Dicke model of 10 + 4 qubits

Qubits with Pauli matrices X, Y, Z form groups of N = 10 and 4, and Σₛ sums over group s. They couple to an untruncated mode through q = a + a† and yₛ = ΣₛXᵢ/√Nₛ. In units of a's quantum,
H = a†a + 0.5Σ₁Zᵢ + Σ₂Zᵢ + 0.3qy₁ + 0.2qy₂.
Enclose the ground energy E over all spin sectors, and ⟨q²⟩.

Bounds and percentage ranges are rounded outwards (lower ends down, upper ends up), and product states' energies are rounded up. Gaps and percentage errors come from the printed numbers.

With |A|² = A†A, a†a = |a − a†|²/4 + q²/4 − 1/2, so the commuting coordinates x = (q, y₁, y₂) have the potential xᵀKx/4, with K = [1, 0.6, 0.4; 0.6, 0, 0; 0.4, 0, 0]. The qubits' splittings are Δ = 1, 2. If each group were an oscillator (Holstein–Primakoff), the squared frequencies would be the eigenvalues of diag(1, 1, 2)(K + diag(0, 1, 2)), so z³ − 6z² + 8.32z − 2.24 = 0 and z ≈ 0.355, 1.54, 4.11. The unrounded roots estimate E as (Σ√z − 4)/2 − 9 ≈ −9.06883. A product state with ⟨X⟩ = 0, 0, and each mode in its best Gaussian state, gives E ≤ −9.00000. Ritz's method on 1705 permutation-symmetric states about it gives E ≤ −9.06786, a gain of C ≈ 0.0679.

From below, subtract |A|²/4 for one operator A on each mode and each qubit, as if the ground state were a Gaussian in x.
For a: A = (a − a†) + 0.927q + 0.323y₁ + 0.139y₂. Its commutator leaves (0.927 − 1)/2 = −0.0365.
For a qubit of group 1: A = −icY + 1.01(X − y₁/√10) + (0.319q + 0.955y₁ − 0.015y₂)/√10. Its own X has the weight 1.01 + (0.955 − 1.01)/10 = 1.0045, so c = 1/1.0045 ≈ 0.99552 makes the commutator supply 0.5Z. In the sum over the group, Σ(X − y/√N)² = N − y² and its cross terms cancel, so the group costs 10(c² + 1.01²)/4 ≤ 5.02791.
For a qubit of group 2: A = −icY + 1.419(X − y₂/√4) + (0.196q − 0.022y₁ + 1.411y₂)/√4. Its own X has the weight 1.419 + (1.411 − 1.419)/4 = 1.417, so c = 2/1.417 ≈ 1.411433, and the cost is 4(c² + 1.419²)/4 ≤ 4.00571.
Let W's rows be the linear forms in x that end each A. What is left of K is
K + diag(0, 1.01², 1.419²) − WᵀW = [0.000494, 0.000246, −0.000624; 0.000246, 0.003262, 0.00047; −0.000624, 0.00047, 0.003094].
That is positive semidefinite, with the nonzero pivots 4.9e-4, 0.0031, 0.0021, so E ≥ −0.0365 − 5.02791 − 4.00571 = −9.07012.

With more digits, and with parts of W left out:
restriction | lower bound | gap/C | time
no x in the mode's A (adiabatic) | −9.501 | 6.4 | 10 ms
W diagonal | −9.639 | 8.4 | 10 ms
no q in the qubits' A | −9.146 | 1.2 | 10 ms
no y in the mode's A | −9.125 | 0.84 | 10 ms
no restriction | −9.06817 | 0.0046 | 10 ms
The oscillator estimate is too low by 0.97% to 1.5% of C.

Re-optimized squares give H + 0.01q² ≥ −9.05586 and H − 0.01q² ≥ −9.08091. Subtracting E ≤ −9.06786 and dividing shows 1.2 ≤ ⟨q²⟩ ≤ 1.305 in the ground state, where a's vacuum has 1.

With one thing changed, and C taken afresh in each row:
change | product state's ⟨X⟩ | its energy | oscillator estimate | E | gap/C
mode–qubit couplings × 0.25 | 0, 0 | −9.0000000 | −9.0036772 | [−9.0036763, −9.0036753] | 2.7e-4
× 0.5 | 0, 0 | −9.0000000 | −9.0151091 | [−9.0150853, −9.0150757] | 6.4e-4
× 0.75 | 0, 0 | −9.000000 | −9.035706 | [−9.035557, −9.035495] | 0.0017
× 1.5 | 0, 0 | −9.000 | −9.272 | [−9.224, −9.211] | 0.062
× 2 | 0.851, 0.649 | −10.222 | unstable | [−10.454, −10.295] | 2.2
each N × 4 | 0, 0 | −36.000000 | −36.068829 | [−36.068661, −36.068579] | 0.0012
each N × 20 | 0, 0 | −180.000000 | −180.068829 | [−180.068799, −180.068778] | 3.1e-4